Sum-rule bounds on the polarizability of bismuthine

Bismuthine, BiH₃, has three equal bonds from Bi, spaced evenly about the z axis at the polar angle ∠HBiz, one of them in the yz plane. It has Bi–H = 1.81 Å and ∠HBiz = 55°. Ĥ is the Coulomb Hamiltonian of 8 electrons (18 more are frozen) in 8 orbitals: 4a₁² 4e⁴ 5a₁² of Hartree–Fock (RHF) in def2-TZVPD (whose core potential replaces a further 60 electrons, not counted in the labels), and the 4 virtual combinations spanning their coupled response to an electric field along z. Its rounded integrals define a finite-basis problem, not the continuum one. Energies are in Eh, with totals counted from E(RHF) = −215.263 Eh. The Fock levels are 4a₁ −0.776, 4e −0.435, 5a₁ −0.367, v₁ 0.113, v₂ 0.125 and v₃ 0.323. Percentages are uncertified weights of vectors in excitations i → a of the RHF determinant (only the largest are listed).

ψ is the lowest of 924 ¹A′ states (in Cs). An excited state n, at ω above it, has strength s = |⟨n|Z|ψ⟩|², where Z sums the electrons' coordinates. Bound α_zz = 2Σs/ω in atomic units, from the sums m_k = Σsωᵏ, which are expectation values in ψ, and a sharp floor under ω. Bounds are rounded outwards. Widths are taken from the printed bounds; other table entries, intermediate steps and diagnostics use unrounded values.

Z takes ψ into 923 excited ¹A′ states, as 50% 5a₁ → v₁ and 45% 4e → v₂. The lowest (89% 5a₁ → v₁) has ω ≥ Δ = 0.285. Both ψ and Δ come from an untimed diagonalization, and are then verified. The sums are m₀ = 9.54595, m₁ = 3.52468, m₂ = 1.35235 and m₃ = 0.550954. Putting every ω at Δ gives Unsöld's α_zz ≤ 2m₀/Δ = 19.092/0.285 ≈ 67.0. The mean is a₁ = m₁/m₀ = 0.36923, so by convexity α_zz ≥ 19.092/0.36923 ≈ 51.7. With the variance b₁² = m₂/m₀ − a₁² ≈ 0.00533, the worst case is a 2×2 matrix with elements a₁, b₁ and a* that has one level at Δ. That needs a* = 0.285 + 0.00533/(0.36923 − 0.285) ≈ 0.3483, so α_zz ≤ 19.092/(0.36923 − 0.00533/0.3483) ≈ 54.0. From m₃ the true element is a₂ ≈ 0.6445, and 19.092/(0.36923 − 0.00533/0.6445) ≈ 52.89 is a lower bound again. In general the sums through m_2k fix k Lanczos steps, and α_zz = 2m₀/(a₁ − b₁²/(a₂ − b₂²/…)). As the derivatives of 1/ω alternate in sign, this is too low when cut off after a_k (Gauss), and too high when closed by the a* that puts a pole at Δ (Radau):
k | a_k | b_k | a* | α_zz ≥ | ≤ | width/middle
1 | 0.3692 | 0.07304 | 0.3483 | 51.7 | 54.0 | 4.4%
2 | 0.6445 | 0.4333 | 0.9190 | 52.89 | 53.47 | 1.1%
3 | 1.275 | 0.4670 | 0.8975 | 53.25 | 53.38 | 0.24%
4 | 1.346 | 0.5931 | 1.069 | 53.325 | 53.356 | 0.058%
5 | 1.557 | 0.6181 | 1.069 | 53.3440 | 53.3515 | 0.014%

The 5 steps take 3 ms. At k = 2, Gauss puts the rounded strengths 8.989 at 0.351 and 0.557 at 0.663, and Radau 3.234 at 0.285, 6.288 at 0.409 and 0.024 at 1.238. The uncertified spectrum's main lines are 2.56 at 0.285 (89% 5a₁ → v₁), 5.76 at 0.380 (81% 4e → v₂) and 1.09 at 0.473 (76% 5a₁ → v₃). Radau's pole at Δ gives 42% of its bound, and the real level 34% of α_zz. The upper side has 20% of the unrounded slack. The oscillator strengths sum to 2m₁ = 7.05, against 8 active electrons.

For comparison, coupled Hartree–Fock with all explicit electrons and all of def2-TZVPD gives α_zz = 52.4 (uncertified). At a frequency ν < 0.285, 2/ω becomes 1/(ω − ν) + 1/(ω + ν). At k = 5, the ν² coefficient of α_zz lies in [452.4, 453.9], and α_zz(ν) in:
ν | k = 1 | k = 2 | k = 5
0.086 | [54.6, 57.9] | [56.19, 57.16] | [56.939, 56.962]
0.17 | [65.6, 74.5] | [68.6, 72.5] | [71.42, 71.64]
0.26 | [102, 211] | [115, 187] | [153, 173]

Changing Bi–H from 1.81 Å, with new orbitals:
Bi–H | Δ | m₀ | a₁ | b₁ | α_zz at k = 1 | at k = 5
1.60 Å | 0.294 | 8.907 | 0.3908 | 0.0897 | [45.5, 48.3] | [47.7458, 47.7524]
2.10 Å | 0.255 | 10.53 | 0.3409 | 0.0675 | [61.7, 64.6] | [63.428, 63.442]
2.40 Å | 0.217 | 11.61 | 0.3150 | 0.0735 | [73.6, 78.7] | [76.356, 76.384]
2.90 Å | 0.155 | 13.48 | 0.2805 | 0.0849 | [96.1, 109.4] | [102.065, 102.164]

So α_zz rises at each step from 1.60 Å to 2.90 Å.